Weighted clusters for the spin-1/2 Heisenberg model on a bond-depleted triangular lattice, J = (0.2, 1, 1, 0.2)

Spins 1/2 sit on an infinite triangular lattice with 1/5 of its bonds removed. Its 2D cell has five sites (A1, A2, B, C1, C2), and A1(1,0) is A1 shifted by (1,0) cells. Each cell's twelve bonds form four symmetry classes:
class 1, J₁ = 0.2: A1–A1(1,0), A2–A2(1,0) (making chains)
class 2, J₂ = 1: B–C1, B–C1(−1,0), B–C2, B–C2(−1,0) (making one-dimensional strands)
class 3, J₃ = 1: A1–C2(0,−1), A1–C2(−1,−1), A2–C1, A2–C1(−1,0) (making chains)
class 4, J₄ = 0.2: A1–A2, A1–A2(−1,0) (making chains)
H = Σ J Sᵢ·Sⱼ counts each bond once, with ħ = 1. Bound the ground-state energy per site, e.

Bounds are rounded outwards (lower ones down, upper ones up). Unless stated otherwise, gaps and percentages come from the printed numbers.

Let c₁, c₂, c₃, c₄ be the means of ⟨S·S⟩ over each class. Then e = 0.08 c₁ + 0.8 c₂ + 0.8 c₃ + 0.08 c₄. Adding angular momenta shows 2c₃ + 2c₄ ≥ −3/2 on a four-arm star (A1, A2, A2(−1,0), C2(0,−1), C2(−1,−1)), 4c₂ ≥ −3/2 on a four-arm star (B, C1, C2, C1(−1,0), C2(−1,0)), 2c₂ + 2c₃ ≥ −3/2 on a four-arm star (C1, A2, B, A2(1,0), B(1,0)) and c₁ + 2c₃ ≥ −3/4 on a triangle (A1, A1(1,0), C2(0,−1)). Multiplying by 0.04, 0.06, 0.28 and 0.08 and summing gives e ≥ −0.6300.

Any state bounds e from above. These repeat a unit along the given cell vectors, perhaps with commuting or disjoint gates on top, so that interval arithmetic can evaluate them on the infinite lattice.
optimized unit | repeated by | e ≤
ten unentangled spins | (1,0) (1,−2) | −0.4 + 10⁻⁶
ten spins with 24 commuting gates exp(−iθSᶻSᶻ), one a bond, in local axes | (1,0) (1,−2) | −0.5330
two 10-site clusters | (2,0) (0,2) | −0.5173
two 10-site clusters joined by two 4-site and two 3-site gates | (2,0) (1,−2) | −0.5524

For Anderson's cluster bound, spread one cell's total couplings, 0.4 for c₁, 4 for c₂, 4 for c₃ and 0.4 for c₄, over the matching terms in a cluster, to make an operator W. Averaged over its symmetry copies, ⟨W⟩ = 5e in the ground state, so e ≥ λ/5 for its lowest eigenvalue λ. The weights can be tuned, and other terms added with weights that cancel over equivalent places, since neither changes that average. These are six of 49 clusters tried with tuned weights, each the best trade-off of bound and simplicity in its size range, except V, picked as a weaker contrast:
I, A1 with two of its six neighbours and three further sites: A1, A2, A2(−1,0), C1(−1,0), B, B(−1,0)
II, C1 with its four neighbours and four further sites: C1, B, B(1,0), C2, A2, A2(1,0), A1(1,0), A2(−1,0), A2(2,0)
III, A1 with its six neighbours and four further sites: A1, A2, A2(−1,0), C1(−1,0), C2(0,−1), C2(−1,−1), B(0,−1), A1(1,0), A1(−1,0), B(1,−1), B(−1,−1)
IV, a square with its eight neighbours and one further site: A1, C2(0,−1), B(0,−1), C2(−1,−1), C1(0,−1), C1(−1,−1), A2(0,−1), A1(1,0), A1(−1,0), A2, A2(−1,0), B(1,−1), B(−1,−1)
V, B with its four neighbours and eight further sites: B, C1, C2, C1(−1,0), C2(−1,0), B(1,0), B(−1,0), A2, A1(0,1), A1, A1(1,0), A2(0,1), A2(−1,1)
VI, a square with its eight neighbours and two further sites: A1, C2(0,−1), B(0,−1), C2(−1,−1), C1(0,−1), C1(−1,−1), A2(0,−1), A1(1,0), A1(−1,0), A2, A2(−1,0), C1(−1,0), B(1,−1), B(−1,−1)

The table has certified lower bounds on e, with the number of free weights in brackets. The gap is from a row's best bound to the best trial state's energy, relative to that energy's magnitude, 0.5524.
cluster | sites | bonds by class | equal weights | tuned weights | added pair terms | added four-site terms | gap | seconds
I | 6 | 1+2+2+2 | −0.6120 | none free | none free | none free | 11% | <0.1
II | 9 | 3+4+2+2 | −0.6981 | −0.6043 (2) | −0.6019 (3) | −0.6019 (4) | 9.0% | 0.1
III | 11 | 3+4+6+4 | −0.6333 | −0.5957 (5) | −0.5947 (10) | −0.5941 (47) | 7.5% | 2
IV | 13 | 3+8+6+4 | −0.6177 | −0.5899 (7) | −0.5825 (16) | not run | 5.4% | 2
V | 13 | 2+8+4+4 | −0.7160 | −0.7153 (1) | −0.7153 (2) | not run | 29% | 0.3
VI | 14 | 3+8+8+4 | −0.6257 | −0.5880 (8) | −0.5805 (19) | not run | 5.1% | 4
On VI, tuned weights close 51% of the gap from −0.6257 and added pair terms 10%. The 11 sites of III beat the 13 of V by 0.1212.

Number the sites of VI from 1 to 14. Each row's terms share its weight evenly.
for | terms | equal weight | mean in a ground state of that W | tuned weight
c₁ | 1–8, 1–9 | 4/15 | 0.226 | 0.265
c₁ | 10–11 | 2/15 | 0.244 | 0.135
c₂ | 2–3, 3–4 | 1 | −0.303 | 1.886
c₂ | 2–13, 4–14 | 1 | −0.364 | 1.374
c₂ | 3–5, 3–6 | 1 | −0.350 | 0.612
c₂ | 5–13, 6–14 | 1 | −0.422 | 0.128
c₃ | 1–2, 1–4 | 1 | −0.355 | 2.179
c₃ | 2–8, 4–9 | 1 | −0.400 | 1.585
c₃ | 5–7, 6–7 | 1 | −0.419 | 0.157
c₃ | 10–12, 11–12 | 1 | −0.494 | 0.079
c₄ | 1–10, 1–11 | 0.2 | −0.275 | 0.391
c₄ | 8–10, 9–11 | 0.2 | −0.290 | 0.009
Equal weights let c₃ be −0.494 on 10–12 but −0.355 on the equivalent 1–2. Tuning gives these two terms the weights 0.040 and 1.1, and both means become −0.384 in a mixture of the tuned W's lowest states. For total Sᶻ = 0, 1, 2, 3, 4, W's lowest levels are −2.9396, −2.9396, −2.9392, −2.7669, −2.5668, and no other sector goes below the least of them. With these rounded weights, interval Cholesky factorization proves W ≥ −2.9397, so e ≥ −0.5880.

That optimum still tells apart operators that the lattice makes equivalent. Added terms equalize the sets (a), (b) and (c) in turn, each the best of up to four tried, using four of the eleven further free weights.
set | added terms | mean just before its turn | weight
(a) | S·S on 1–5, 1–6 | −0.218 | −0.166
(a) | S·S on 2–7, 4–7 | −0.155 | 0.352
(a) | S·S on 5–8, 6–9 | −0.278 | −0.186
(b) | S·S on 2–14, 4–13 | −0.183 | 0.185
(b) | S·S on 5–14, 6–13 | −0.297 | −0.185
(c) | S·S on 3–10, 3–11 | −0.217 | 0.081
(c) | S·S on 10–13, 11–14 | −0.286 | −0.081
The twelve earlier weights are now 0.261, 0.139, 1.976, 1.446, 0.556, 0.022, 2.189, 1.701, 0.028, 0.082, 0.362, 0.038. With this rounding, W ≥ −2.9072, so e ≥ −0.5815, a gain of 0.0065. With unrounded weights, the three steps bring 56%, 35% and 9% of the gain. The table's −0.5805 comes from a separate certificate, with all 19 free weights tuned to seven decimals.

The best lower bound is the table's entry for VI with added pair terms, whose certificate isn't printed. So −0.5805 ≤ e ≤ −0.5524, which is 0.1524 to 0.1805 below the unentangled state's −0.4. Diagonalizing 20 sites with periods (4,0) (1,−1) gives an uncertified −0.5332, which the upper bound rules out for the infinite lattice.
uncertified mean | optimum of cluster VI | best trial state | difference × coefficient in e
c₁ | 0.2203 | 0.2069 | −0.0011
c₂ | −0.3391 | −0.3167 | 0.0179
c₃ | −0.3791 | −0.3782 | 0.0007
c₄ | −0.2935 | −0.1630 | 0.0104
The last column adds up to 0.0279, which differs from cluster VI's gap of 0.0281 owing to rounding.

Retuning cluster IV, without added terms, at other values of J₃ gives these bounds, beside its uncertified means:
J₃ | e ≥ | c₁ | c₂ | c₃ | c₄
0.25 | −0.3741 | 0.15 | −0.37 | −0.30 | −0.37
0.5 | −0.4411 | 0.22 | −0.36 | −0.35 | −0.35
0.75 | −0.5140 | 0.22 | −0.35 | −0.37 | −0.33
1.25 | −0.6680 | 0.22 | −0.33 | −0.40 | −0.30
1.5 | −0.7480 | 0.22 | −0.32 | −0.40 | −0.28
2 | −0.9125 | 0.22 | −0.30 | −0.42 | −0.26
Used as a trial state at another J₃, the original ground state has energy e + (0.8 c₃)(J₃ − 1), which can't be below that row's bound. Since e ≤ −0.5524, J₃ = 2 gives c₃ ≥ (−0.9125 + 0.5524)/0.8 ≥ −0.451 and J₃ = 0.25 gives c₃ ≤ (−0.3741 + 0.5524)/(−0.6) ≤ −0.297.